Closed-form bounds for 1,1-diphenylethylene in the Hubbard model

The molecule is C₁₄H₁₂, with the SMILES C=C(c1ccccc1)c1ccccc1. Its 14 carbons, numbered in that order, have one π orbital each, and the 15 bonds are 1–2–…–8, 9–10–11–12–13–14, 2–9, 3–8 and 9–14. The Hamiltonian is H = −t Σ hᵢⱼ + U Σ nᵢ↑nᵢ↓, where hᵢⱼ = Σσ (c†ᵢσ cⱼσ + h.c.) hops along a bond. Here t = 1 and U = 2, so energies are in units of t.

We bracket E₀, the lowest energy of this finite lattice model with 14 π electrons, from the bond graph and its spectrum. Working figures are rounded, while bounds come from interval arithmetic.

Bounds are rounded outwards (lower ones down, upper ones up), and working figures to the nearest. Gaps and percentages come from the printed bounds, and a percentage after “at least” is rounded down.

The graph is bipartite, with the seven atoms 1, 3, 5, 7, 9, 11 and 13 on one sublattice and seven on the other, so by Lieb's theorem the ground state has spin 0. Its adjacency matrix A has no zero eigenvalues, and the eigenvalues are ±x, where y = x² solves y⁷ − 15y⁶ + 86y⁵ − 242y⁴ + 361y³ − 287y² + 112y − 16 = 0. So x = 2.30725, 2, 1.53555, 1 (three times) and 0.56451. Dropping the repulsion gives E₀ ≥ −2Σx ≥ −18.815.

Langer and Mattis's bound splits H − 7 by spin, into two copies of Tσ + 0.5Σsᵢ(nᵢσ − ½), where Tσ is one spin's hopping and sᵢ = 2nᵢ,−σ − 1 = ±1 is conserved. With s the diagonal matrix of those signs, each is at least −½tr√(A² + 0.25 − 0.5(As + sA)). Changing sign on one sublattice reverses only the last term, so by concavity it can be dropped:
E₀ ≥ 7 − tr√(A² + 0.25) ≈ 7 − 2(2.3608 + 2.0616 + 1.6149 + 3×1.1180 + 0.7541) = −13.2908, and the certified bound is E₀ ≥ −13.291.

Counting closed walks avoids the eigenvalues. From tr A² = 30, Jensen's inequality gives E₀ ≥ 7 − 14√(15/7 + 0.25) ≥ −14.657. The graph has 15 bonds, 19 two-bond paths, 24 three-bond paths, three three-armed stars and two 6-cycles, so tr A⁴ = 2×15 + 4×19 = 106 and tr A⁶ = 2×15 + 12×19 + 6×24 + 12×3 + 12×2 = 462. The Gauss rule with these moments of y = x² has nodes at the roots of 73y² − 411y + 328, 0.9626 and 4.6675, with weights 9.5402 and 4.4598. It can only overestimate √(y + 0.25), whose fourth derivative is negative, so E₀ ≥ −13.396, which recovers 92% of the 1.366 that Jensen lost.

From above, the free determinant has double occupancy 1/4 on each atom, so E₀ ≤ 7 − 2Σx ≤ −11.814.

The free determinant Φ can also be mixed with Σ(nᵢ↑ − ½)(nᵢ↓ − ½)Φ. Φ's bond orders pᵢⱼ = (sign A)ᵢⱼ are 0.843 (1–2), 0.376 (2–3), 0.616 (3–4), 0.677 (4–5) and 0.660 (5–6) up to symmetry. Before rounding, they have Σp⁴ = 2.795 over all pairs and Σp³ = 4.032 over bonds. By Wick's theorem the new state has norm² v = (14 + 2×2.795)/16 = 1.224, and lies (18.815 + 2×4.032)/(4v) = 5.490 above Φ. This two-state mixture has about −11.815 + 2.745 − √(2.745² + 4v), and gives E₀ ≤ −12.595.

With the two-state mixture, −13.291 ≤ E₀ ≤ −12.595, a gap of 5.5% of that state's binding energy from separate atoms. A matrix-product state of bond dimension 200 reaches −12.789, so at least 27% of that gap is on the upper side. Redoing the closed-form constructions at other U gives:

U | E₀ ≥ | ≤ free determinant | ≤ two-state mixture | gap to the best of these
0.25 | −17.965 | −17.939 | −17.953 | 0.067%
0.5 | −17.164 | −17.064 | −17.119 | 0.26%
1 | −15.704 | −15.314 | −15.529 | 1.1%
3 | −11.420 | −8.314 | −9.877 | 16%
4 | −9.949 | −4.814 | −7.278 | 37%